From D towards DQG, one inequality at a time: C₂N₂O (SMILES O=C=N[N+]#[C-]) with C1–O at 2.3 Å, (8e, 8o)

The model geometry is planar Cs, with these bond lengths in Å: C1–O 1.15; C1–N1 1.19; N1–N2 1.29; C2–N2 1.16. Angles: N1–N2–C2 180°, N2–N1–C1 148°, O–C1–N1 169°. Dihedral: N2–N1–C1–O 180°. From there C1–O is set to 2.3 Å, the pieces moving rigidly. H is the Coulomb Hamiltonian of 8 electrons in the 8 natural orbitals of a ¹A′ CASSCF/cc-pVDZ solution, with 13 inner orbitals (11 a′, 2 a″) kept full. This finite model is defined by its integrals in double precision, and its lower bounds say nothing about the continuum.

Orbitals (Cs labels; main atomic weights):
1 (a′): σ(C1–N1); N1 2p 33%, C1 2s 30%, N1 2s 23%
2 (a′): σ(C1–O); C1 2p 45%, C1 2s 42%
3 (a″): π(C1–N1); N1 2p 64%, C1 2p 33%
4 (a′): in-plane π(C1–N1); N1 2p 62%, C1 2p 27%
5 (a′): in-plane π*(C1–N1); C1 2p 67%, N1 2p 24%
6 (a″): π*(C1–N1); C1 2p 64%, N1 2p 31%
7 (a′): σ*(C1–O, C1–N1); C1 2p 34%, N1 2s 22%, O 2p 9%, non-valence 19%
8 (a′): σ*(C1–O, C1–N1); O 2p 33%, C1 2s 14%, non-valence 35%

The determinant Φ with occupations |22220000⟩ lies at −259.1672 hartree. E is H's lowest singlet eigenvalue, in millihartree (mEh) from there, and −E will be called the correlation energy. Starting from the D lower bound, how much does each short violated inequality of type Q or G buy?

Energy bounds are rounded outwards (lower ones down, upper ones up). The gaps and percentages that follow come from the printed numbers.

⟨H⟩ is linear in the one- and two-electron density matrices (the moments), so its minimum under conditions that every state obeys is a lower bound, here certified in interval arithmetic. The minimizing moments are called the optimum. With annihilators a, occupations n = a†a and their total N, ⟨B†B⟩ ≥ 0 for any linear combination B of monomials aa (D), a†a† (Q) or a†a (G). The moments are spin-invariant, and obey the sum rules ⟨X(N − 8)⟩ = ⟨XS_z⟩ = 0 for X = 1 or a†a.

Full CI (924 ¹A′ functions) gives a state Ψ with the leading weights |22220000⟩ 0.927, |22111100⟩ 0.016, |22202000⟩ 0.014, |22020200⟩ 0.012, |21120110⟩ 0.0025, |12120101⟩ 0.0023 and occupations 1.985, 1.973, 1.947, 1.944, 0.060, 0.057, 0.019, 0.015. Ψ proves E ≤ −132.74 and is numerically exact, so a lower bound's gap to that is its own slack. D gives E ≥ −4450.0, a gap of 3252% of the correlation energy, and DQG gives E ≥ −147.79 (11%, in 0.4 s). Each step below finds a few monomials that expose a violation in the last optimum, imposes the condition on all their combinations (a small block of its matrix), and minimizes again. Progress is given as a share of the way from D to DQG. Moments are uncertified, and those of the D optimum include the occupations 3.447, 3.584, 0.049, 0.324, 0.066, 0.049, 0.295, 0.186.

Step 1. The optimum violates G on orbitals 1 [σ(C1–N1)] and 2 [σ(C1–O)]. For B = a†₂↑a₁↓, B†B = n₁↓(1−n₂↑) = n₁↓ − n₁↓n₂↑ has the mean 0.012 in Ψ, but −3.145 in that optimum. Then E ≥ −4025.4, up by 424.6, and 9.9% of the way.

Step 2. The optimum violates G on orbitals 1 [σ(C1–N1)], 2 [σ(C1–O)] and 4 [in-plane π(C1–N1)]. Take B₁ = a†₂↑a₁↑ and B₂ = a†₄↑a₁↑.
rounded mean of | Ψ | after step 1
B₁†B₁ = n₁↑(1−n₂↑) = n₁↑ − n₁↑n₂↑ | 0.013 | −0.431
B₂†B₂ = n₁↑(1−n₄↑) = n₁↑ − n₁↑n₄↑ | 0.027 | −0.683
B₁†B₂ = −n₁↑a†₄↑a₂↑ | 0.000 | 2.089
The last column's −0.683 for B₂ is already impossible, and the cross term makes it worse. For B = B₁ − B₂, ⟨B†B⟩ = −0.431 − 0.683 − 2×2.089 = −5.292, against 0.040 in Ψ. Then E ≥ −3764.8, up by 260.6, and 16% of the way.

Step 3. The optimum violates G on orbitals 1 [σ(C1–N1)] and 3 [π(C1–N1)]. Take B₁ = a†₃↑a₁↓ and B₂ = a†₁↑a₃↓.
rounded mean of | Ψ | after step 2
B₁†B₁ = n₁↓(1−n₃↑) = n₁↓ − n₁↓n₃↑ | 0.024 | 0.838
B₂†B₂ = (1−n₁↑)n₃↓ = n₃↓ − n₁↑n₃↓ | 0.005 | −0.187
B₁†B₂ = a†₁↓a₃↑a†₁↑a₃↓ = −a†₁↑a†₁↓a₃↓a₃↑ | −0.002 | 2.022
The last column's −0.187 for B₂ is already impossible, and the cross term makes it worse. For B = B₁ − B₂, ⟨B†B⟩ = 0.838 − 0.187 − 2×2.022 = −3.393, against 0.033 in Ψ. Then E ≥ −3568.4, up by 196.4, and 20% of the way.

Step 4. The optimum violates G on orbitals 1 [σ(C1–N1)] and 4 [in-plane π(C1–N1)]. Take B₁ = a†₄↑a₁↓ and B₂ = a†₁↑a₄↓.
rounded mean of | Ψ | after step 3
B₁†B₁ = n₁↓(1−n₄↑) = n₁↓ − n₁↓n₄↑ | 0.026 | 0.647
B₂†B₂ = (1−n₁↑)n₄↓ = n₄↓ − n₁↑n₄↓ | 0.006 | −0.153
B₁†B₂ = a†₁↓a₄↑a†₁↑a₄↓ = −a†₁↑a†₁↓a₄↓a₄↑ | −0.003 | 1.709
The last column's −0.153 for B₂ is already impossible, and the cross term makes it worse. For B = B₁ − B₂, ⟨B†B⟩ = 0.647 − 0.153 − 2×1.709 = −2.924, against 0.038 in Ψ. Then E ≥ −3415.6, up by 152.8, and 24% of the way.

Step 5. The optimum violates G on orbitals 1 [σ(C1–N1)] and 2 [σ(C1–O)]. Take B₁ = a†₂↓a₁↓ and B₂ = a†₁↑a₂↑.
rounded mean of | Ψ | after step 4
B₁†B₁ = n₁↓(1−n₂↓) = n₁↓ − n₁↓n₂↓ | 0.013 | 0.000
B₂†B₂ = (1−n₁↑)n₂↑ = n₂↑ − n₁↑n₂↑ | 0.007 | −0.227
B₁†B₂ = a†₁↓a₂↓a†₁↑a₂↑ = a†₁↑a†₁↓a₂↓a₂↑ | 0.002 | −0.808
The last column's −0.227 for B₂ is already impossible, and the cross term makes it worse. For B = B₁ + B₂, ⟨B†B⟩ = 0.000 − 0.227 − 2×0.808 = −1.843, against 0.024 in Ψ. Then E ≥ −3340.1, up by 75.5, and 26% of the way.

Step 6. The optimum violates Q on orbital 2 [σ(C1–O)]. For B = a†₂↑a†₂↓, B†B = (1−n₂↑)(1−n₂↓) = 1 − n₂↑ − n₂↓ + n₂↑n₂↓ has the mean 0.009 in Ψ, but −0.946 in that optimum. Then E ≥ −3147.4, up by 192.7, and 30% of the way.

Step 7. The optimum violates G on orbitals 1 [σ(C1–N1)] and 3 [π(C1–N1)]. For B = a†₁↑a₃↑, B†B = (1−n₁↑)n₃↑ = n₃↑ − n₁↑n₃↑ has the mean 0.007 in Ψ, but −0.765 in that optimum. Then E ≥ −3017.3, up by 130.1, and 33% of the way.

Step 8. The optimum violates Q on orbitals 1 [σ(C1–N1)] and 2 [σ(C1–O)]. Take B₁ = a†₁↑a†₂↓ and B₂ = a†₂↑a†₂↓.
rounded mean of | Ψ | after step 7
B₁†B₁ = (1−n₁↑)(1−n₂↓) = 1 − n₁↑ − n₂↓ + n₁↑n₂↓ | 0.001 | 0.022
B₂†B₂ = (1−n₂↑)(1−n₂↓) = 1 − n₂↑ − n₂↓ + n₂↑n₂↓ | 0.009 | 0.000
B₁†B₂ = −(1 − n₂↓)a†₂↑a₁↑ | 0.002 | −0.692
In the last column B₂ has a mean square of about zero, which by Cauchy–Schwarz leaves no room for such a cross term. For B = B₁ + B₂, ⟨B†B⟩ = 0.022 + 0.000 − 2×0.692 = −1.362, against 0.014 in Ψ. Then E ≥ −2775.1, up by 242.2, and 39% of the way.

Step 9. The optimum violates Q on orbital 1 [σ(C1–N1)]. For B = a†₁↑a†₁↓, B†B = (1−n₁↑)(1−n₁↓) = 1 − n₁↑ − n₁↓ + n₁↑n₁↓ has the mean 0.002 in Ψ, but −0.732 in that optimum. Then E ≥ −2726.8, up by 48.3, and 40% of the way.

Step 10. The optimum violates G on orbitals 1 [σ(C1–N1)], 3 [π(C1–N1)], 4 [in-plane π(C1–N1)] and 6 [π*(C1–N1)]. Take B₁ = a†₃↓a₆↓ and B₂ = a†₁↑a₄↑.
rounded mean of | Ψ | after step 9
B₁†B₁ = (1−n₃↓)n₆↓ = n₆↓ − n₃↓n₆↓ | 0.025 | −0.211
B₂†B₂ = (1−n₁↑)n₄↑ = n₄↑ − n₁↑n₄↑ | 0.007 | −0.229
B₁†B₂ = a†₆↓a₃↓a†₁↑a₄↑ = −a†₁↑a†₆↓a₄↑a₃↓ | 0.000 | −0.590
The last column's −0.229 for B₂ is already impossible, and the cross term makes it worse. For B = B₁ + B₂, ⟨B†B⟩ = −0.211 − 0.229 − 2×0.590 = −1.620, against 0.032 in Ψ. Then E ≥ −2670.7, up by 56.1, and 41% of the way.

Some later steps, taken in the same way:
step | type | the block's lowest eigenvalue | E ≥ | of the way | gap over −E
15 | G | −0.64 | −2506.8 | 45% | 1789%
20 | Q | −0.28 | −2390.9 | 48% | 1701%
30 | G | −0.31 | −2261.0 | 51% | 1603%
40 | G | −0.18 | −2131.4 | 54% | 1506%

At step 10, withdrawing the block of step 1, 2, 3, 4, 5, 6, 7, 8, 9 or 10 would cost under 0.1, 96.7, 44.2, 47.3, 149.2, under 0.1, 127.3, 264.3, 40.8 or 56.1 mEh. After step 40, the whole matrices still have an eigenvalue of −0.90 in Q and −3.5 in G.